An organic radical with 14 nuclei, in a field

An electron spin 1/2 has H = 20 Sᶻ + Σ A S·I (model values, MHz) with 1 × ¹⁴N (I = 1, A = 20), 2 × ¹H (I = 1/2, A = 4), 9 × ¹H (I = 1/2, A = 2) and 2 × ¹⁹F (I = 1/2, A = −5). Bound the lowest energy E at M = Sᶻ + Σ Iᶻ = −5, 0 and 2.

Bounds are rounded outwards (lower ones down, upper ones up), and the pieces' minima and the coefficients in Hψ/ψ are rounded down. Gains and percentages come from the printed bounds.

A star of bonds has no sign problem, so by Perron–Frobenius each group's total spin K is maximal in the lowest state, K = (1, 1, 9/2, 1). Give each a piece A S·K + βSᶻ − μm, with m = Sᶻ + Kᶻ. These sum to H − μM if Σβ = 20 + 3μ, and then E ≥ μM + the sum of their minima. Their lower Breit–Rabi levels are −A/4 − μm − ½√(A²(K+½)² + 2Aβm + β²), or AK/2 ± β/2 − μm in the stretched states m = ±(K+½). With μ = 0, β = (17, 3, 0, 0) gives E ≥ −24.552 − 4.775 − 5.500 − 2.500 = −37.327 at every M.

Barta's bound is E ≥ min Hψ/ψ for any ψ > 0, with the off-diagonal elements made negative. View a group as 2K qubits with n up, and take ψ = Π zⁿ. To the diagonal energy, flip-flops add −Σ|A|z(2K − n)/2 with the electron up, and −Σ|A|n/(2z) with it down.

M = −5. The basis state Sᶻ = −1/2, Kᶻ = (1, 0, −9/2, −1) gives E ≤ −(20 + 20×1 − 2×9/2 + 5×1)/2 = −18. With μ = −2 the minima are:
  A = 20, β = 6.1, at m = −1/2: −5 − 1 − ½√(30² − 122 + 6.1²) ≥ −20.276
  A = 4, β = 3, at m = −1/2: −1 − 1 − ½√(6² − 12 + 3²) ≥ −4.873
  A = 2, β = 9.1, at m = −4: −0.5 − 8 − ½√(10² − 145.6 + 9.1²) ≥ −11.550
  A = −5, β = −4.2, at m = −3/2 (stretched): −2.5 + 2.1 − 3 ≥ −3.400
So E ≥ −20.276 − 4.873 − 11.550 − 3.400 + 10 = −30.099. With z = (1.2, 0.66, 0.25, 1), Hψ/ψ is at least:
  electron up, Σn = 2: −37.89 + 22n₁ + 3.32n₂ + 1.25n₃, least at (0, 0, 0, 2): −37.89
  electron down, Σn = 3: 4 − 18.334n₁ − 5.031n₂ − 5n₃, least at (2, 1, 0, 0): −37.699
So E ≥ −37.89 by Barta. Diagonalizing 27 states certifies [−25.404, −25.403], with ⟨Kᶻ⟩ ≈ (0.58, −0.30, −4.12, −0.89).

M = 0. The basis state Sᶻ = −1/2, Kᶻ = (1, 1, −1/2, −1) gives E ≤ −(20 + 20×1 + 4×1 − 2×1/2 + 5×1)/2 = −24. With μ = −0.7 the minima are:
  A = 20, β = 8.9, at m = 1/2: −5 + 0.35 − ½√(30² + 178 + 8.9²) ≥ −21.659
  A = 4, β = 2.3, at m = 1/2: −1 + 0.35 − ½√(6² + 9.2 + 2.3²) ≥ −4.203
  A = 2, β = 8.5, at m = −1: −0.5 − 0.7 − ½√(10² − 34 + 8.5²) ≥ −7.079
  A = −5, β = −1.8, at m = −1/2: 1.25 − 0.35 − ½√(7.5² − 9 + 1.8²) ≥ −2.653
So E ≥ −21.659 − 4.203 − 7.079 − 2.653 = −35.594. With z = (1.4, 1.4, 1.4, 1), Hψ/ψ is at least:
  electron up, Σn = 7: −55.2 + 24n₁ + 4.8n₂ + 2.4n₃, least at (0, 0, 5, 2): −43.2
  electron down, Σn = 8: 4 − 17.143n₁ − 3.429n₂ − 1.715n₃, least at (2, 2, 4, 0): −44.004
So E ≥ −44.004 by Barta. Diagonalizing 54 states certifies [−30.052, −30.051], with ⟨Kᶻ⟩ ≈ (0.77, 0.69, −0.20, −0.90).

M = 2. The basis state Sᶻ = −1/2, Kᶻ = (1, 1, 3/2, −1) gives E ≤ −(20 + 20×1 + 4×1 + 2×3/2 + 5×1)/2 = −26. With μ = −0.4 the minima are:
  A = 20, β = 12, at m = 1/2: −5 + 0.2 − ½√(30² + 240 + 12²) ≥ −22.717
  A = 4, β = 2.8, at m = 1/2: −1 + 0.2 − ½√(6² + 11.2 + 2.8²) ≥ −4.510
  A = 2, β = 5, at m = 2: −0.5 + 0.8 − ½√(10² + 40 + 5²) ≥ −6.123
  A = −5, β = −1, at m = −3/2 (stretched): −2.5 + 0.5 − 0.6 ≥ −2.600
So E ≥ −22.717 − 4.510 − 6.123 − 2.600 − 0.8 = −36.75. With z = (1.5, 1.5, 2.6, 1), Hψ/ψ is at least:
  electron up, Σn = 9: −68.4 + 25n₁ + 5n₂ + 3.6n₃, least at (0, 0, 7, 2): −43.2
  electron down, Σn = 10: 4 − 16.667n₁ − 3.334n₂ − 1.385n₃, least at (2, 2, 6, 0): −44.312
So E ≥ −44.312 by Barta. Diagonalizing 53 states certifies [−31.415, −31.414], with ⟨Kᶻ⟩ ≈ (0.83, 0.83, 1.66, −0.93).

Each bound's distance from the upper end of E's enclosure, relative to that end's gain below the basis state. The last two bounds optimize a log ψ that is quadratic in the n's:
M | gain | pieces | Barta | quadratic, lower | quadratic, upper
−5 | 7.403 | 63% | 169% | −25.99 (7.9%) | −25.367 (0.49%)
0 | 6.051 | 92% | 231% | −30.99 (16%) | −30.008 (0.71%)
2 | 5.414 | 98.6% | 238% | −32.26 (16%) | −31.386 (0.52%)